An infinite flat honeycomb sheet of GeS, with a cell of 7 bohr and model ions

The sheet has two axes of 7 bohr at 120°, and each cell holds Ge at (1/3, 2/3, 0) and S at (2/3, 1/3, 0), given as two fractions of those axes and a height z in bohr. The atoms are clamped model ions, with Z = 4, r_c = 0.95 for Ge, and Z = 6, r_c = 0.8 for S. They repel as point charges, and attract an electron by −Z[erf(2r/r_c + 2) + erf(2r/r_c − 2)]/2r. Electrons, N = 10 per cell, move in all of three-dimensional space with kinetic energy p²/2 and repulsion 1/r (atomic units). Bound the ground-state energy per cell, e, in the limit of large periodic supercells.

Bounds are rounded outwards (lower ones down, upper ones up). Gaps and percentages come from the printed numbers.

From below. Replace the repulsion by erf(r/s)/r with s = 1.5, which is smaller and has a positive Fourier transform. Its energy then lies above its tangent at any reference charge (Onsager). Neutralize each ion by Gaussian clouds ∝ exp(−r²/w²), with the charges Ge 4 (w = 2.1); S 6 (w = 1.6). The electrons become independent, and a cloud of charge q adds q erf(r/√(w² + s²))/r to its ion's potential, which makes it short-ranged:

r | 0.4 | 0.9 | 2 | 3 | 4
Ge | 1.2 | −0.28 | −0.54 | −0.13 | −0.028
S | 1.9 | −1.3 | −0.59 | −0.11 | −0.015

The constants per cell are −N/(s√π) = −3.761 for the electrons' self-energy, −10.195 for the clouds', and 1.090 from the leftover repulsions Σqq′ erfc(d/√(w² + w′² + s²))/d between sites at distance d. They come from these pairs, at unrounded d:

pair | d | number per cell | energy
Ge–S | 4.041 | 3 | 1.065
Ge–Ge | 7.000 | 3 | 0.020
S–S | 7.000 | 3 | 0.004
Ge–S | 8.083 | 3 | 0.001
others | – | – | 1×10⁻⁵

Neumann walls can only lower the levels, so cut space at a centred slab of thickness 11. Outside it the potential exceeds −0.0024, so nothing there lies below the Fermi level, −0.00720. Each screened ion's potential is negative from the walls on, so adding its mirror images lowers the potential inside and makes it periodic. Those bands are certified with 1762 cosine and plane waves, where a Schur complement for the others costs 0.0031, and on 81 k-points, where concavity in k costs 0.022. With both allowances they sum to at least −3.369, and the occupied ones, with all but the farthest waves' part of that complement, are:

band | parity | near k = 0 | sampled range | electrons | energy
1 | even in z | −0.740 | −0.740 to −0.700 | 2 | −1.429
2 | even in z | −0.254 | −0.447 to −0.254 | 2 | −0.812
3 | even in z | −0.254 | −0.339 to −0.254 | 2 | −0.591
4 | odd in z | −0.230 | −0.230 to −0.165 | 2 | −0.381
5 | even in z | −0.192 | −0.192 to 0.045 | 1.65 | −0.130
6 | odd in z | 0.078 | −0.011 to 0.078 | 0.35 | −0.003
The energies total −3.346. Concavity, the farthest waves and rounding take off another 0.023.

From above. Take Bloch orbitals that vanish on the walls (1641 waves, periodic parts frozen around each of 25 k-points). Confining the electric field to the slab can only raise its energy (Thomson), which bounds the electrostatics by an Ewald sum over mirror images, whose cores only repel. The freezing damps exchange at separation r by no more than a factor 1 − (r/16)², and what lies beyond is negative and dropped.

trial state | kinetic | ions and Hartree ≤ | exchange ≤ | e ≤ | time
unpolarized | 5.093 | −15.315 | −2.925 | −13.14 | 17 s

The lower bound depends on the clouds as follows, each with its own s. The sums list the three constants in the order above, and gaps are relative to the trial state's exchange energy.

clouds | s | constants + bands | e ≥ | gap to −13.14, over 2.925 | time
points (w = 0) | 2.3 | −2.453 − 12.756 + 0.231 − 3.278 | −18.26 | 175% | 6 s
Ge 4 (w = 2.1); S 6 (w = 1.6) | 1.5 | −3.761 − 10.195 + 1.090 − 3.369 | −16.24 | 106% | 5 s
Ge 2.2 (w = 1.9) + 1.8 (w = 2.4); S 6 (w = 1.6) | 1.5 | −3.761 − 10.172 + 1.142 − 3.443 | −16.24 | 106% | 6 s

At fixed clouds, s trades two losses, measured here in the best trial state: the dropped repulsion erfc(r/s)/r, mirror images included, and the energy of the density's fluctuations about its mean.

s | dropped repulsion | fluctuations | constants + bands | e ≥
0.68 | 0.267 | 5.60 | −8.297 − 11.559 + 0.651 − 0.803 | −20.01
1 | 0.591 | 3.15 | −5.642 − 11.091 + 0.777 − 1.396 | −17.36
1.5 | 1.36 | 1.60 | −3.761 − 10.195 + 1.090 − 3.369 | −16.24
1.9 | 2.16 | 1.05 | −2.969 − 9.435 + 1.456 − 5.701 | −16.65
2.2 | 2.86 | 0.801 | −2.564 − 8.878 + 1.800 − 7.626 | −17.27

The walls can also be moved in. The spreads are the electrons' uncertified rms z.

slab | potential outside ≥ | e ≥ (Neumann) | spread | e ≤ (Dirichlet) | spread
7 | −0.11 | −16.42 | some at the floor | −12.97 | 1.15
9 | −0.018 | −16.26 | – | −13.11 | 1.28
11 | −0.0024 | −16.24 | 1.31 | −13.14 | 1.32

So −16.24 ≤ e ≤ −13.14, a gap of 0.310 per electron. Per cell it is 106% of the trial exchange energy and 24% of the upper bound's size. Narrowing the slab to 7 costs 0.18 below and 0.17 above, and there the proved floor outside, which is not sharp, limits the Fermi level. At s = 1.5 the two losses make up 43.9% and 51.6% of the gap, and the band sum's allowances 0.8%, which leaves 3.7% for the rest.